A particle on a graph of seven sites and eight bonds with two leads

A particle hops with amplitude −1 along the bonds 1–2, 1–3, 2–4, 3–5, 3–6, 4–5, 4–6, 4–7, and along semi-infinite chains: one at site 1 and one at site 4. The graph's sites have energies ε, and the chains' sites 0. Is the bottom of the spectrum, E₀, a bound state below the band edge −2?
  (a) ε = (0, 0, 0, 0, 0, 0, 0)
  (b) ε = (−1, 0, −1, 0, 0, 0, 1)
  (c) ε = (0, 1, 1, 1, 0, 0, 0)
  (d) ε = (0, 2, 1, 1, 1, 2, 2)

Bounds are rounded outwards (lower ones down, upper ones up). Percentages come from the rounded numbers as printed.

(a) No hopping is positive, so for any positive ψ, H minus the ratios Hψ/ψ is a sum of squares. The least ratio is therefore a lower bound, even if ψ is not normalizable. Let ψ change by a factor x with each step out along a chain, where the ratio is then −x − 1/x. With x = 4/9 and ψ = (16, 16, 19, 27, 17, 17, 10), Hψ on the graph is
  −16 − 19 − 64/9 = −379/9, −16 − 27 = −43, −16 − 17 − 17 = −50, −16 − 17 − 17 − 10 − 12 = −72, −19 − 27 = −46, −19 − 27 = −46, −27
The least ratio is −46/17 there and −97/36 outside, so E₀ ≥ −46/17 ≥ −2.7059.

For an upper bound, take x = 4/9 and ψ = (5, 5, 6, 8, 5, 5, 3). A chain at site i has the amplitudes ψᵢx, ψᵢx², …, which add ψᵢ²x²/(1 − x²) to the squared norm and −2ψᵢ²x/(1 − x²) to the energy. Over the chains Σψᵢ² = 89, so ⟨H⟩ = [−2(25 + 30 + 40 + 30 + 30 + 40 + 40 + 24) − 89·(72/65)]/[209 + 89·(16/65)] ≤ −2.6702. As that is below −2, the particle binds.

Hence −2.7059 ≤ E₀ ≤ −2.6702, a gap of 5.3% of the trial state's binding energy (2.6702 − 2 = 0.6702). Numerically (uncertified) E₀ ≈ −2.6735, so the lower bound has 91% of the slack.

(b) With x = 3/8 and ψ = (27, 16, 29, 20, 16, 16, 5), Hψ is
  −27 − 16 − 29 − 81/8 = −657/8, −27 − 20 = −47, −29 − 27 − 16 − 16 = −88, −16 − 16 − 16 − 5 − 15/2 = −121/2, −29 − 20 = −49, −29 − 20 = −49, 5 − 20 = −15
The least ratio is −49/16 there and −73/24 outside, so E₀ ≥ −49/16 = −3.0625.

For an upper bound, take x = 3/8 and ψ = (6, 4, 7, 5, 4, 4, 1). Over the chains Σψᵢ² = 61, so ⟨H⟩ = [−2(24 + 42 + 20 + 28 + 28 + 20 + 20 + 5) − 36 − 49 + 1 − 61·(48/55)]/[159 + 61·(9/55)] ≤ −3.0253. As that is below −2, the particle binds.

Hence −3.0625 ≤ E₀ ≤ −3.0253, a gap of 3.6% of the trial state's binding energy (3.0253 − 2 = 1.0253). Numerically E₀ ≈ −3.0319, so the lower bound has 82% of the slack.

(c) With x = 5/8 and ψ = (23, 16, 21, 28, 22, 22, 13), Hψ is
  −16 − 21 − 115/8 = −411/8, 16 − 23 − 28 = −35, 21 − 23 − 22 − 22 = −46, 28 − 16 − 22 − 22 − 13 − 35/2 = −125/2, −21 − 28 = −49, −21 − 28 = −49, −28
The least ratio is −411/184 there and −89/40 outside, so E₀ ≥ −411/184 ≥ −2.2337.

For an upper bound, take x = 5/8 and ψ = (7, 5, 7, 9, 7, 7, 4). Over the chains Σψᵢ² = 130, so ⟨H⟩ = [−2(35 + 49 + 45 + 49 + 49 + 63 + 63 + 36) + 25 + 49 + 81 − 130·(80/39)]/[318 + 130·(25/39)] = −2669/1204 ≤ −2.2167. As that is below −2, the particle binds.

Hence −2.2337 ≤ E₀ ≤ −2.2167, a gap of 7.8% of the trial state's binding energy (2.2167 − 2 = 0.2167). Numerically E₀ ≈ −2.2190, so the lower bound has 86% of the slack.

(d) With x = 1 and ψ = (12, 5, 7, 8, 5, 4, 2), Hψ is
  −5 − 7 − 12 = −24, 10 − 12 − 8 = −10, 7 − 12 − 5 − 4 = −14, 8 − 5 − 5 − 4 − 2 − 8 = −16, 5 − 7 − 8 = −10, 8 − 7 − 8 = −7, 4 − 8 = −4
The least ratio is −2 there and −2 outside, so E₀ ≥ −2. So nothing binds below the band. Long waves on a chain approach −2, so E₀ = −2.